The best order of 9 unequal ions in a linear harmonic trap

9 classical particles move on the x axis: 6 of kind A (charge q = 1, trap energy 0.5x²), 2 of kind B (charge q = 2, trap energy x²) and 1 of kind C (charge q = 9, trap energy 4.5x²). A pair at distance r adds qq′/r. Find the order in the ground state, and enclose its energy E₀.

Bounds, including the cost of other orders, are rounded outwards (lower ones down, upper ones up), and the closest rival's energy down and its slack up. Percentages come from the printed bounds.

Clusters first. Write each trap energy as kx²/2. The k total 19, so Lagrange's identity bounds the trap energy below by Σ_pairs kk′r²/38, and each pair can be minimized alone.
pair | number | energy | best r | minimum
AA | 15 | (1/38)r² + 1/r | 2.668 | 0.5621
AB | 12 | (1/19)r² + 2/r | 2.668 | 1.1243
AC | 6 | (9/38)r² + 9/r | 2.668 | 5.0592
BB | 1 | (2/19)r² + 4/r | 2.668 | 2.2485
BC | 2 | (9/19)r² + 18/r | 2.668 | 10.1184
So E₀ ≥ 74.76. The sum of a triple's three such pair energies has the minimum (certified as below) AAA 1.882 (×20), ABA 3.064 (×30), ACA 11.018 (×15), ABB 4.941 (×6), ACB 16.946 (×12), BCB 23.715 (×1). Each pair lies in 7 triples, and dividing the total by 7 gives E₀ ≥ 78.79. The 126 clusters of 4, divided by 21, give 83.29. The 126 clusters of 5, divided by 35, give 86.65.

In a fixed order each pair energy is convex in x′ − x, so it lies above its tangent at trial positions, a constant force qq′/r². The particles then decouple. With G the net force on one from the others, minimizing kx²/2 − Gx gives E ≥ E_trial − Σ (kx − G)²/(2k) for that whole order. Take AABACABAA at −3.65, −2.91, −2.1, −1.34, 0, 1.34, 2.1, 2.91, 3.65. For each later particle, a row gives the distance, the pair energy and the force on that particle.
A₁ | 0.74, 1.35135, 1.8262 | 1.55, 1.29032, 0.8325 | 2.31, 0.4329, 0.1874 | 3.65, 2.46575, 0.6755 | 4.99, 0.2004, 0.0402 | 5.75, 0.34783, 0.0605 | 6.56, 0.15244, 0.0232 | 7.3, 0.13699, 0.0188
A₂ | 0.81, 2.46914, 3.0483 | 1.57, 0.63694, 0.4057 | 2.91, 3.09278, 1.0628 | 4.25, 0.23529, 0.0554 | 5.01, 0.3992, 0.0797 | 5.82, 0.17182, 0.0295 | 6.56, 0.15244, 0.0232
B₃ | 0.76, 2.63158, 3.4626 | 2.1, 8.57143, 4.0816 | 3.44, 0.5814, 0.169 | 4.2, 0.95238, 0.2268 | 5.01, 0.3992, 0.0797 | 5.75, 0.34783, 0.0605
A₄ | 1.34, 6.71642, 5.0123 | 2.68, 0.37313, 0.1392 | 3.44, 0.5814, 0.169 | 4.25, 0.23529, 0.0554 | 4.99, 0.2004, 0.0402
C₅ | 1.34, 6.71642, 5.0123 | 2.1, 8.57143, 4.0816 | 2.91, 3.09278, 1.0628 | 3.65, 2.46575, 0.6755
A₆ | 0.76, 2.63158, 3.4626 | 1.57, 0.63694, 0.4057 | 2.31, 0.4329, 0.1874
B₇ | 0.81, 2.46914, 3.0483 | 1.55, 1.29032, 0.8325
A₈ | 0.74, 1.35135, 1.8262
particle | G | kx | slack
A₁ | −3.6643 | −3.65 | 0.00010
A₂ | −2.8784 | −2.91 | 0.00050
B₃ | −4.1994 | −4.2 | 9.0×10⁻⁸
A₄ | −1.3604 | −1.34 | 0.00021
C₅ | 0 | 0 | 0
A₆ | 1.3604 | 1.34 | 0.00021
B₇ | 4.1994 | 4.2 | 9.0×10⁻⁸
A₈ | 2.8784 | 2.91 | 0.00050
A₉ | 3.6643 | 3.65 | 0.00010
The rows' pair energies sum to 6.37798 + 7.15761 + 13.48382 + 8.10664 + 20.84638 + 3.70142 + 3.75946 + 1.35135, and the trap adds 32.40620. The minimum for AABACABAA is therefore in [97.1892, 97.1909].

trial for AABACABAA | lower | upper | gap/E₀
equal spacing 0.9 from −3.6, matched to the equilibrium | 33 | 101 | 70%
equilibrium rounded to 0.1 | 96.36 | 97.25 | 0.92%
equilibrium rounded to 0.01 | 97.1892 | 97.1909 | 0.0017%
equilibrium rounded to 0.001 | 97.190735 | 97.190781 | 4.7×10⁻⁵%
Measured from the final upper bound, the cluster bounds leave 23%, 19%, 14% and 11%.

The closest rival, AAABCABAA, taken at −3.68, −2.95, −2.32, −1.56, 0, 1.34, 2.1, 2.91, 3.65, has the unbalanced forces 0.012, 0.053, 0.004, −0.044, −0.065, 0.023, 0.003, −0.031, 0.015, so it can't go below its energy less its slack, 97.2124 − 0.0031 = 97.2093. Certifying all 128 orders (up to reflection) at their equilibria, in interval arithmetic, took 0.3 s. The table has the lowest 14 and the highest two.
rank | order | spacings | E, at least
1 | AABACABAA | 0.74, 0.81, 0.76, 1.34, 1.34, 0.76, 0.81, 0.74 | 97.190775
2 | AAABCABAA | 0.73, 0.63, 0.76, 1.56, 1.34, 0.76, 0.81, 0.74 | 97.2121
3 | AAABCBAAA | 0.73, 0.63, 0.76, 1.56, 1.56, 0.76, 0.63, 0.73 | 97.2338
4 | AAAACBBAA | 0.73, 0.63, 0.61, 1.36, 1.53, 0.91, 0.80, 0.74 | 97.304
5 | AABACAABA | 0.74, 0.81, 0.76, 1.34, 1.32, 0.58, 0.76, 0.95 | 97.374
6 | AAABCAABA | 0.73, 0.63, 0.76, 1.56, 1.32, 0.58, 0.76, 0.95 | 97.395
7 | AAABACBAA | 0.72, 0.61, 0.73, 0.72, 1.30, 1.63, 0.84, 0.76 | 97.439
8 | AAAACABBA | 0.73, 0.63, 0.61, 1.36, 1.31, 0.73, 0.94, 0.95 | 97.447
9 | AAAACBABA | 0.73, 0.63, 0.61, 1.36, 1.52, 0.73, 0.75, 0.94 | 97.479
10 | AAAAACBBA | 0.72, 0.61, 0.56, 0.56, 1.31, 1.58, 0.98, 0.96 | 97.486
11 | AAABACABA | 0.72, 0.61, 0.73, 0.72, 1.30, 1.40, 0.82, 0.97 | 97.507
12 | AAAABCBAA | 0.72, 0.60, 0.56, 0.70, 1.51, 1.63, 0.84, 0.76 | 97.523
13 | AABAACBAA | 0.73, 0.79, 0.70, 0.55, 1.28, 1.63, 0.84, 0.76 | 97.537
14 | ABAACAABA | 0.95, 0.76, 0.58, 1.32, 1.32, 0.58, 0.76, 0.95 | 97.557
127 | BAAAAAABC | 0.77, 0.53, 0.49, 0.47, 0.46, 0.46, 0.62, 1.45 | 104.02
128 | BBAAAAAAC | 0.98, 0.65, 0.48, 0.46, 0.45, 0.46, 0.49, 1.22 | 104.21
The first equilibrium's energy is at most 97.190776. So 97.190775 ≤ E₀ ≤ 97.190776, and the ground state is AABACABAA. Any inequivalent order costs at least 0.021 more, about 0.022% of E₀.